Onsager's bound for 40 ions in a round harmonic trap

40 classical point ions move in three dimensions, each of charge q = 1. A pair at distance r has the energy qq′/r, and the trap gives each particle ρ²/2, where ρ is its distance from the centre. Enclose the lowest energy E₀.

Bounds are rounded outwards (lower ones down, upper ones up). Gaps come from the printed bounds.

Onsager's idea is to smear each charge over a ball of radius a. By Newton's theorem that can only lower the repulsions, and it adds the self-energy 3q²/(5a). The result is a charged fluid, whose energy is convex in its density, so it can't lie below the fluid's equilibrium.

The fluid. A layer that encloses the charge y balances at ρ³ = y, and adds (3/2)(y²)^(1/3) per unit charge, whose integral is 0.9(y⁵)^(1/3). Here y runs from 0 to 40, so ρ runs from 0 to 3.42 and the energy is 421.0586.

Smearing also raises a particle's trap energy by (3/10)qa². The two costs are least at a³ = q, when the ball has the fluid's density, and then total 0.9q²/a. So a = 1, and with the unrounded a each particle costs 0.9. Subtracting 36.0000 gives E₀ ≥ 385.058.

The best of 300 numerical descents gives 385.058 ≤ E₀ ≤ 385.744. Its particles lie at these ρ:
fluid | crystal | 2a | median distance to the nearest particle
0.00–3.42 | 6 at 1.18–1.22, 34 at 2.63–2.79 | 2.00 | 1.62

Overlapping balls account for 16.1% of the gap (uncertified, from unrounded values): 132 pairs within 2.00, the closest at 1.54. The rest is the smeared crystal's energy above the fluid's. Relative to the correlation energy, 35.31, by which the crystal undercuts the 421.0586 of the fluid, the gap is 1.9%. Other shapes, each at its best size, do no better:
smearing | lower bound | gap
hollow spheres | 383.26 | 7.0%
Gaussian clouds | 383.83 | 5.4%

By the virial theorem the trap holds a third of E₀, so in any ground state its energy is between 128.352 and 128.582, and the root-mean-square ρ between 2.5332 and 2.5356.